Casimir bounds for Mn₈Fe₂ as a 10-site fragment of the face-centred cubic lattice

Sites 1, 2, 4, 5, 6, 7, 9, 10 are Mn³⁺ (s = 2); sites 3, 8 are Fe³⁺ (s = 5/2). H = Σ J Sᵢ·Sⱼ over 20 bonds (model values, cm⁻¹):
J = 30 on 3–4, 3–5, 3–9, 6–8, 7–8, 8–10
J = 12 on 1–4, 2–7, 4–7, 5–9, 6–10, 9–10
J = 4 on 1–6, 2–5, 4–6, 4–9, 4–10, 5–7, 7–9, 7–10
Bound E₀, the lowest of its 1.4×10⁷ energies, by splitting H into solvable pieces.

Bounds, including those in the coupled state's steps, are rounded outwards (lower ones down, upper ones up). Gaps, the slack and its shares come from the printed numbers.

If H is a sum of pieces, E₀ is at least the sum of their lowest eigenvalues. S(A) sums the spins on the sites A, so S(A)² = Σ s(s+1) + 2Σ Sᵢ·Sⱼ. Two such spins of sizes a and b, coupled to c (written a ⊗ b → c), have S(A)·S(B) = [c(c+1) − a(a+1) − b(b+1)]/2. Images are under (1 2)(3 8)(4 7)(5 6)(9 10).

Minimizing each bond, E₀ ≥ −6×12×2×(2 + 1) − 8×4×2×(2 + 1) − 6×30×2×(5/2 + 1) = −1884. That would need S₄·S(1,3,6,7,9,10) = −5×6 − 7 = −37, below its minimum −27.

A star is a site with some of its neighbours. A linear program shares the couplings among stars:
  4 S₉·S(3,4,5,10) ≥ −4×2×(17/2 + 1) = −76; likewise S₁₀·S(6,7,8,9)
  2 S₉·S(3,5,7,10) ≥ −2×2×(17/2 + 1) = −38; likewise S₁₀·S(4,6,8,9)
  24 S₃·S(4,5,9) ≥ −24×(5/2)×(6 + 1) = −420; likewise S₈·S(6,7,10)
  4 S₄·S(1,3,6) ≥ −4×2×(13/2 + 1) = −60; likewise S₇·S(2,5,8)
  2 S₄·S(1,3,10) ≥ −2×2×(13/2 + 1) = −30; likewise S₇·S(2,8,9)
  4 S₅·S(2,3,9) ≥ −4×2×(13/2 + 1) = −60; likewise S₆·S(1,8,10)
  6 S₄·S(1,7) ≥ −6×2×(4 + 1) = −60; likewise S₇·S(2,4)
  2 S₅·S(3,9) ≥ −2×2×(9/2 + 1) = −22; likewise S₆·S(8,10)
Pairs in several pieces get their full J: 6 + 4 + 2 = 12 on 1–4; 24 + 4 + 2 = 30 on 3–4, 3–5, 3–9; 2×6 = 12 on 4–7; 2×2 = 4 on 4–10; 2×4 + 2×2 = 12 on 5–9, 9–10 (and pairs equivalent by symmetry). So E₀ ≥ −2×76 − 2×38 − 2×420 − 2×60 − 2×30 − 2×60 − 2×60 − 2×22 = −1532. No weights do better: ⟨Sᵢ·Sⱼ⟩ = −6 on 1–4, 2–7; −4 on 1–6, 2–5, 4–6, 4–7, 4–9, 4–10, 5–7, 7–9, 7–10, 9–10; −5 on 3–4, 7–8; −6.25 on 3–5, 3–9, 6–8, 8–10; −4.75 on 5–9, 6–10 obeys all such inequalities at this energy. But it makes S(4,7,9,10)² = 24 + 2×(−6×4) = −24, below its minimum 0.

Adding triangles and tetrahedra:
  18 S₃·S(4,5,9) ≥ −18×(5/2)×(6 + 1) = −315; likewise S₈·S(6,7,10)
  2 S(4,7,9,10)² ≥ 0
  2 S(1,4,6)² ≥ 0; likewise S(2,5,7)²
  6 S(3,5,9)² ≥ 6×(1/2)×(3/2) = 4.5; likewise S(6,8,10)²
  8 S₄·S(1,3) ≥ −8×2×(9/2 + 1) = −88; likewise S₇·S(2,8)
  4 S₄·S(3,7) ≥ −4×2×(9/2 + 1) = −44; likewise S₇·S(4,8)
  8 S₉·S₁₀ ≥ −8×2×(2 + 1) = −48
Pairs in several pieces get their full J: 8 + 4 = 12 on 1–4, 9–10; 18 + 8 + 4 = 30 on 3–4; 18 + 12 = 30 on 3–5, 3–9; 3×4 = 12 on 4–7 (and pairs equivalent by symmetry). Subtract the squares' s(s+1) terms, 12×8.75 + 44×6 = 369. So E₀ ≥ −2×315 + 2×4.5 − 2×88 − 2×44 − 48 − 369 = −1302. Bicliques such as S(3,7)·S(4,5,9) gain nothing.

S(A)², S(B)² and S(A)·S(B) commute, so mixed pieces are solvable too, bonded or not:
  30 S₃·S(4,5,9) + 6 S(4,5,9)² is least at 5/2 ⊗ 6 → 7/2: 30×(−35/2) + 6×42 = −273 [2 images]
  2 S₄·S(1,6,7) + (1/3) S(1,6,7)² is least at 2 ⊗ 6 → 4: 2×(−14) + (1/3)×42 = −14 [2 images]
  4 S₄·S(1,7) + S(1,7)² is least at 2 ⊗ 4 → 2: 4×(−10) + 20 = −20 [2 images]
  −(8/3) S₄·S(2,5) + (2/3) S(2,5)² is least at 2 ⊗ 4 → 6: −(8/3)×8 + (2/3)×20 = −8 [2 images]
  2 S₅·S(2,7) + 3 S(2,7)² is least at 2 ⊗ 1 → 1: 2×(−3) + 3×2 = 0 [2 images]
  4 S₉·S(7,10) − 4 S(7,10)² is least at 2 ⊗ 4 → 2: 4×(−10) − 4×20 = −120 [2 images]
  −10 S₄·S₅ ≥ −10×2×2 = −40; likewise S₆·S₇
  4 S₉·S₁₀ ≥ −4×2×(2 + 1) = −24
Pairs in several pieces get their full J: 6 + 4 + 2 = 12 on 1–4; 2 + 4/3 + 2/3 = 4 on 1–6; 2 + 2/3 − 8/3 = 0 on 1–7; 12 + 2/3 − 8/3 − 10 = 0 on 4–5; 2×2 = 4 on 4–6; 2×4 + 2×2 = 12 on 4–7; 12 − 8 = 4 on 4–9; 3×4 = 12 on 9–10 (and pairs equivalent by symmetry). Subtract the squares' s(s+1) terms, (122/3)×6 = 244. So E₀ ≥ −2×273 − 2×14 − 2×20 − 2×8 − 2×120 − 2×40 − 24 − 244 = −1218.

Any state's mean energy bounds E₀ from above. A collinear state with 2, 4, 5, 8, 9 down frustrates 1–6, 2–5, 4–9, 5–9, 6–10, 7–10 and gives −6×150 − 4×48 − 4×16 + 4×16 + 2×48 = −996. In a coupled state Sᵢ acts as gᵢS(A) (projection theorem), with g = 1 at first. Joining A to B adds the energy K times the product S(A)·S(B), where K = Σ J gᵢgⱼ over the bonds between them:
  Align S(4,5,9) to 6: g = 1/3, inner bonds 4×4 + 12×4 = 64.
  Align S(6,7,10) to 6: g = 1/3, inner bonds 12×4 + 4×4 = 64.
  S(6,7,10) with S₈, 6 ⊗ 5/2 → 7/2: product (15.75 − 42 − 8.75)/2 = −17.5, K = 3×30×(1/3) = 30, energy −525; g scales by (42 − 17.5)/15.75 = 14/9 and −5/9.
  S₁ with S(6,7,8,10), 2 ⊗ 7/2 → 11/2: product (35.75 − 6 − 15.75)/2 = 7, K = 4×(14/27) = 56/27, energy 392/27; g scales by (6 + 7)/35.75 = 4/11 and 7/11.
  S(1,6,7,8,10) with S₂, 11/2 ⊗ 2 → 7/2: product (15.75 − 35.75 − 6)/2 = −13, K = 12×(98/297) = 392/99, energy −5096/99; g scales by (35.75 − 13)/15.75 = 13/9 and −4/9.
  S₃ with S(4,5,9), 5/2 ⊗ 6 → 7/2: product (15.75 − 8.75 − 42)/2 = −17.5, K = 3×30×(1/3) = 30, energy −525; g scales by (8.75 − 17.5)/15.75 = −5/9 and 14/9.
  S(1,2,6,7,8,10) with S(3,4,5,9), 7/2 ⊗ 7/2 → 0: product (0 − 15.75 − 15.75)/2 = −15.75, K = 12×(14/27)×(52/99) + 4×(−4/9)×(14/27) + 4×4×(1274/2673)×(14/27) + 2×12×(1274/2673)×(14/27) > 12.2318, energy < −192.65.
So E₀ ≤ 2×64 − 2×525 + 392/27 − 5096/99 − 192.65 < −1151.6, with S = 0.

method | certified E₀ | relative gap to −1163.9
20 bonds | ≥ −1884.0 | 62%
+ 198 stars | ≥ −1532.0 | 32%
+ 13 triangles and tetrahedra | ≥ −1302.0 | 12%
+ 27 bicliques | ≥ −1302.0 | 12%
15 pieces as above | ≥ −1218.0 | 4.6%
best mixed pieces found (0.6 s) | ≥ −1212.1 | 4.1%
SDP, ⟨O†O⟩ ≥ 0 for O linear in the spins (25 moments, <0.1 s) | ≥ −1448.3 | 24%
SDP, O quadratic (560 moments, 0.5 s) | ≥ −1165.7 | 0.15%
collinear | ≤ −996.0 | 14%
coupled | ≤ −1151.6 | 1.1%
matrix-product state (80 multiplets kept, S = 0, 2 s) | ≤ −1163.9 | 0

Uncertified ⟨Sᵢ·Sⱼ⟩, averaged over images, in the matrix-product state (coupled state in brackets): −4.71 (−4.29) on 1–4, 3.57 (3.63) on 1–6, −5.56 (−5.83) on 3–4, −6.04 (−5.83) on 3–5, −5.71 (−5.83) on 3–9, −3.76 (−3.89) on 4–6, −4.03 (−3.89) on 4–7, 3.87 (4.00) on 4–9, −3.84 (−3.89) on 4–10, 3.87 (4.00) on 5–9, −4.62 (−3.89) on 9–10. The last split's slack, −1163.9 + 1218 = 54.1, divides among its pieces by how far their means in that state (from unrounded correlations) exceed their minima:
piece | mean | minimum | share with images
2 S₅·S(2,7) + 3 S(2,7)² | 7.3 | 0 | 27%
4 S₉·S(7,10) − 4 S(7,10)² | −112.7 | −120 | 27%
4 S₄·S(1,7) + S(1,7)² | −15.5 | −20 | 17%
4 S₉·S₁₀ | −18.5 | −24 | 10%
2 S₄·S(1,6,7) + (1/3) S(1,6,7)² | −11.5 | −14 | 9%
30 S₃·S(4,5,9) + 6 S(4,5,9)² | −270.9 | −273 | 8%
−10 S₄·S₅ | −39.66 | −40 | 1%
−(8/3) S₄·S(2,5) + (2/3) S(2,5)² | −7.82 | −8 | 1%